Casimir bounds for a Heisenberg magnet on an infinite kagome strip

Site i has spin sᵢ and spin vector Sᵢ (ħ = 1). H is the sum of h over all shifts of the site numbers by multiples of 5. Enclose the ground-state energy per cell, e₀, for
  (a) h = 4S₁·S₂ + S₁·S₃ + S₂·S₃ + S₂·S₆ + S₃·S₄ + S₃·S₅ + 4S₄·S₅ + S₅·S₉, with all spins 1/2
  (b) h = S₁·S₂ + S₁·S₃ + S₂·S₃ + S₂·S₆ + S₃·S₄ + S₃·S₅ + S₄·S₅ + S₅·S₉, with spin 1/2 on sites 1 and 4; 3/2 on sites 2, 3 and 5
  (c) h = 2S₁·S₂ + 2S₁·S₃ + S₂·S₃ + S₂·S₆ + 2S₃·S₄ + S₃·S₅ + 2S₄·S₅ + S₅·S₉, with all spins 1/2

Bounds are rounded outwards (lower ones down, upper ones up). Percentages come from the rounded numbers as printed.

(a) Giving each term its own lowest eigenvalue, e₀ ≥ −21/2. Larger blocks can do better, and the addition of angular momenta solves some of them. Translates of a term count as the same term.

If the spins of two groups of sites add up to p ≥ q, the scalar product of their spin vectors is at least −q(p + 1). Allowing stars (a site with some of its neighbours), write h as the sum of the left sides in
  2S₁·S₂ ≥ −2·(1/2)·(3/2) = −3/2
  2S₄·S₅ ≥ −3/2
  S₁·(S₂ + S₃) ≥ −(1/2)·2 = −1
  S₂·(S₁ + S₃ + S₆) ≥ −(1/2)·(5/2) = −5/4
  S₄·(S₃ + S₅) ≥ −1
  S₅·(S₃ + S₄ + S₉) ≥ −5/4
The shared terms add up: 2 + 1 + 1 = 4 for S₁·S₂, S₄·S₅. So e₀ ≥ −15/2 = −7.5.

Over all pairs of a group with total spin S, Σ Sᵢ·Sⱼ = [S(S+1) − Σ sᵢ(sᵢ+1)]/2. Allowing fully connected groups, write h as the sum of the left sides in
  2S₁·S₂ ≥ −3/2
  2S₄·S₅ ≥ −3/2
  S₆·(S₂ + S₇) ≥ −1
  S₉·(S₅ + S₁₀) ≥ −1
  S₁·S₂ + S₁·S₃ + S₂·S₃ ≥ (3/4 − 3·(3/4))/2 = −3/4
  S₃·S₄ + S₃·S₅ + S₄·S₅ ≥ −3/4
Here 2 + 1 + 1 = 4 for S₁·S₂, S₄·S₅. So e₀ ≥ −13/2 = −6.5.

For an upper bound, take the state, repeated every five sites, with
  the singlets S₁·S₂ = S₄·S₅ = −3/4
  S₃ᶻ = 1/2
A bond between separate factors of the state gives ⟨Sᵢᶻ⟩⟨Sⱼᶻ⟩. This gives ⟨h⟩ = 4·(−3/4) + 4·(−3/4) = −6.

Hence −6.5 ≤ e₀ ≤ −6, a gap of 8.3% of the trial energy's depth below the spectrum's mean (at 0). A ring of 10 sites gives −6.110 (uncertified).

(b) Term by term, e₀ ≥ −15.

Allowing stars, write h as the sum of the left sides in
  S₆·(S₂ + S₇) ≥ −(1/2)·4 = −2
  S₃·(S₁ + S₂ + S₄ + S₅) ≥ −(3/2)·5 = −15/2
  S₉·(S₅ + S₁₀) ≥ −2
So e₀ ≥ −23/2 = −11.5.

Allowing fully connected groups, write h as the sum of the left sides in
  S₆·S₂ ≥ −5/4
  S₉·S₅ ≥ −5/4
  S₁·S₂ + S₁·S₃ + S₂·S₃ ≥ (3/4 − 3/4 − 2·(15/4))/2 = −15/4
  S₃·S₄ + S₃·S₅ + S₄·S₅ ≥ (3/4 − 2·(15/4) − 3/4)/2 = −15/4
So e₀ ≥ −10.

For an upper bound, take the state, repeated every five sites, with
  S₂ + S₅ (spin 3) and S₃ + S₆ + S₉ (spin 5/2) coupled to spin 1/2 up, with scalar product −10 and ⟨S₂ᶻ⟩ = ⟨S₅ᶻ⟩ = 2/3, ⟨S₃ᶻ⟩ = −1/2, ⟨S₆ᶻ⟩ = ⟨S₉ᶻ⟩ = −1/6
In a group of sites at its largest spin p, Sᵢ acts as sᵢ/p times the group's spin, and an inner bond gives sᵢsⱼ. The moments follow from a rule: if spins p and q are coupled to total spin S with Sᶻ = S, the first has the mean z component [S(S+1) + p(p+1) − q(q+1)]/(2S + 2). This gives ⟨h⟩ = (−1/6)·(2/3) + (−1/6)·(−1/2) − 3 − 1 + (−1/2)·(−1/6) − 3 + (−1/6)·(2/3) − 1 = −145/18 ≤ −8.0555.

Hence −10 ≤ e₀ ≤ −8.0555, a gap of 24% of the trial energy's depth below the spectrum's mean (at 0).

(c) Term by term, e₀ ≥ −9.

Allowing stars, write h as the sum of the left sides in
  S₁·(S₂ + S₃) ≥ −1
  (1/2)S₆·(S₂ + S₇ + S₈) ≥ −(1/2)·(1/2)·(5/2) = −5/8
  (1/2)S₂·(S₁ + S₃ + S₆) ≥ −5/8
  (1/2)S₃·(S₁ + S₂ + S₄ + S₅) ≥ −(1/2)·(1/2)·3 = −3/4
  S₄·(S₃ + S₅) ≥ −1
  (1/2)S₉·(S₅ + S₈ + S₁₀) ≥ −5/8
  (1/2)S₅·(S₃ + S₄ + S₉) ≥ −5/8
Here 1 + 1/2 + 1/2 = 2 for S₁·S₂, S₁·S₃, S₄·S₅; 1/2 + 1/2 = 1 for S₂·S₆, S₂·S₃, S₃·S₅, S₅·S₉; 1/2 + 1 + 1/2 = 2 for S₃·S₄. So e₀ ≥ −21/4 = −5.25.

Allowing fully connected groups, write h as the sum of the left sides in
  S₆·(S₂ + S₇ + S₈) ≥ −5/4
  S₉·(S₅ + S₈ + S₁₀) ≥ −5/4
  S₁·S₂ + S₁·S₃ + S₂·S₃ ≥ (3/4 − 3·(3/4))/2 = −3/4
  S₃·S₄ + S₃·S₅ + S₄·S₅ ≥ −3/4
Here 1 + 1 = 2 for S₁·S₂, S₁·S₃, S₃·S₄, S₄·S₅. So e₀ ≥ −4.

For an upper bound, take the state, repeated every five sites, with
  S₁ and S₂ + S₃ (spin 1) coupled to spin 1/2 up, with scalar product −1 and ⟨S₁ᶻ⟩ = −1/6, ⟨S₂ᶻ⟩ = ⟨S₃ᶻ⟩ = 1/3
  the singlet S₄·S₅ = −3/4
This gives ⟨h⟩ = 2·(−1/2) + 2·(−1/2) + 1/4 + (1/3)·(−1/6) + 2·(−3/4) = −119/36 ≤ −3.3055.

Hence −4 ≤ e₀ ≤ −3.3055, a gap of 21% of the trial energy's depth below the spectrum's mean (at 0). A ring of 10 sites gives −3.708.